Bounds on BLiH⁷⁺ (line with spacings R and 2R, R = 0.8 bohr) carried over from other molecules

Two electrons move in the continuum around fixed nuclei: Li, H and B lie on a line in that order, with spacings R and 2R, where R = 0.8. In atomic units Ĥ = h₁ + h₂ + 1/r₁₂, with h = −∇²/2 − 3/r_Li − 1/r_H − 5/r_B. Energies omit the nuclear repulsion, 3/0.8 + 5/1.6 + 15/2.4 = 13.125. The point group is C∞v, of whose rotations about the z axis only multiples of 45° are used to sort the states. How well do certified results for other charges and sizes bound the energy E of its lowest singlet and triplet, with no new integral?

Bounds are rounded outwards (lower ones down, upper ones up), with L/κ and its weighted sum rounded down and the cost of missing charge up. Percentages come from the printed numbers.

Let another molecule have the certified lower bound L, and fit on some of these centres when enlarged κ times. Scaling gives κT − ΣZ/r + 1/r₁₂ ≥ L/κ with its charges Z, where T is the kinetic energy. From a library of solved molecules of comparable charge and size, a linear program picks some, with weights w that use no more repulsion than Ĥ has (Σw ≤ 1), and leave a share t = 1 − Σwκ ≥ 0 of T. If charges totalling z are missing once w is rounded down, they and tT are bounded like a hydrogenic atom, which costs z²/t for singlets and 5z²/(8t) for triplets. Then E is at least Σ wL/κ less that cost. Each row names a molecule, its charges and the centres that it is put on, and κ is the first two centres' distance here over that in the molecule (rounded up if irrational).

singlets of diatomics | L | κ | Z at Li | Z at H | Z at B | L/κ | w
LiHe³⁺ (3, 2) on B, H | −8.620 | 1.6/3 = 8/15 | 0 | 2 | 3 | −16.163 | 0.156
BeLi⁵⁺ (4, 3) on B, H | −16.063 | 1.6/2.5 = 0.64 | 0 | 3 | 4 | −25.099 | 0.229
BLi⁶⁺ (5, 3) on B, Li | −24.434 | 2.4/2.5 = 0.96 | 3 | 0 | 5 | −25.453 | 0.307
N₂¹²⁺ (7, 7) on Li, B | −57.682 | 2.4/1.5 = 1.6 | 7 | 0 | 7 | −36.052 | 0.296
weighted sum |  | 0.99808 | 2.993 | 0.999 | 4.991 | −26.7546 | 0.988

With z = 0.007 + 0.001 + 0.009 and t = 0.00192, E ≥ −26.7546 − 0.1506 = −26.9052.

singlets of up to three centres | L | κ | Z at Li | Z at H | Z at B | L/κ | w
BeLiH⁶⁺ (3, 1, 4) on Li, H, B | −16.666 | 0.8/1 = 0.8 | 3 | 1 | 4 | −20.833 | 1
weighted sum |  | 0.8 | 3 | 1 | 4 | −20.8330 | 1

With z = 1 and t = 0.2, E ≥ −20.8330 − 5.0000 = −25.8330. From above, the library's best singlet trial function for this shape, that of BHe₂⁷⁺ (2, 2, 5) on Li, H, B, with κ = 1, has T ≤ 21.983, 1/r₁₂ ≤ 2.809 and Σ1/r ≥ 0.837 at Li, 1.260 at H and 9.361 at B, so E ≤ 21.983 + (2.809 − 3·0.837 − 1.260 − 5·9.361) ≤ −25.784.

triplets of diatomics | L | κ | Z at Li | Z at H | Z at B | L/κ | w
LiHe³⁺ (3, 2) on B, H | −7.841 | 1.6/3 = 8/15 | 0 | 2 | 3 | −14.702 | 0.156
BeLi⁵⁺ (4, 3) on B, H | −14.909 | 1.6/2.5 = 0.64 | 0 | 3 | 4 | −23.296 | 0.229
BLi⁶⁺ (5, 3) on B, Li | −19.815 | 2.4/2.5 = 0.96 | 3 | 0 | 5 | −20.641 | 0.307
N₂¹²⁺ (7, 7) on Li, B | −57.681 | 2.4/1.5 = 1.6 | 7 | 0 | 7 | −36.051 | 0.296
weighted sum |  | 0.99808 | 2.993 | 0.999 | 4.991 | −24.6362 | 0.988

With z = 0.007 + 0.001 + 0.009 and t = 0.00192, E ≥ −24.6362 − 0.0941 = −24.7303.

triplets of up to three centres | L | κ | Z at Li | Z at H | Z at B | L/κ | w
CHeH⁷⁺ (2, 1, 6) on Li, H, B | −25.274 | 0.8/0.8 = 1 | 2 | 1 | 6 | −25.274 | 5/28
BHe₂⁷⁺ (2, 2, 5) on Li, H, B | −21.598 | 0.8/0.8 = 1 | 2 | 2 | 5 | −21.598 | 3/28
BeLiH⁶⁺ (3, 1, 4) on Li, H, B | −16.049 | 0.8/1 = 0.8 | 3 | 1 | 4 | −20.062 | 17/28
NeB¹³⁺ (10, 5) on B, Li | −76.907 | 2.4/1 = 2.4 | 5 | 0 | 10 | −32.045 | 1/14
N₂¹²⁺ (7, 7) on Li, B | −57.681 | 2.4/1.5 = 1.6 | 7 | 0 | 7 | −36.051 | 1/28
weighted sum |  | 1 | 3 | 1 | 5 | −22.5843 | 1

No charge is missing, so E ≥ −22.5843. From above, the library's best triplet trial function for this shape, that of LiHeH⁴⁺ (2, 1, 3) on Li, H, B, with κ = 0.64, has T ≤ 6.442, 1/r₁₂ ≤ 0.289 and Σ1/r ≥ 2.171 at Li, 1.370 at H and 3.286 at B, so E ≤ 6.442/0.64² + (0.289 − 3·2.171 − 1.370 − 5·3.286)/0.64 ≤ −21.809.

Solving this system directly shows the losses. In brackets is each bound's distance from the direct upper bound, relative to the ionization energy (the ion's ground energy, from a separate trial function, less this level's upper bound: −14.378 + 25.789 = 11.411 for ¹Σ⁺, −14.378 + 21.892 = 7.514 for ³Σ⁺):

spin | direct enclosure | direct, without electron repulsion | carried lower bounds | carried upper bound
singlet | [−25.7899390, −25.7899141] | −28.760 (26%) | −26.9052 (9.8%), −25.8330 (0.38%) | −25.784 (0.052%)
triplet | [−21.8921927, −21.8921265] | −22.345 (6.0%) | −24.7303 (38%), −22.5843 (9.2%) | −21.809 (1.1%)

The carried bounds alone put the triplet at least 3.1997 above the singlet.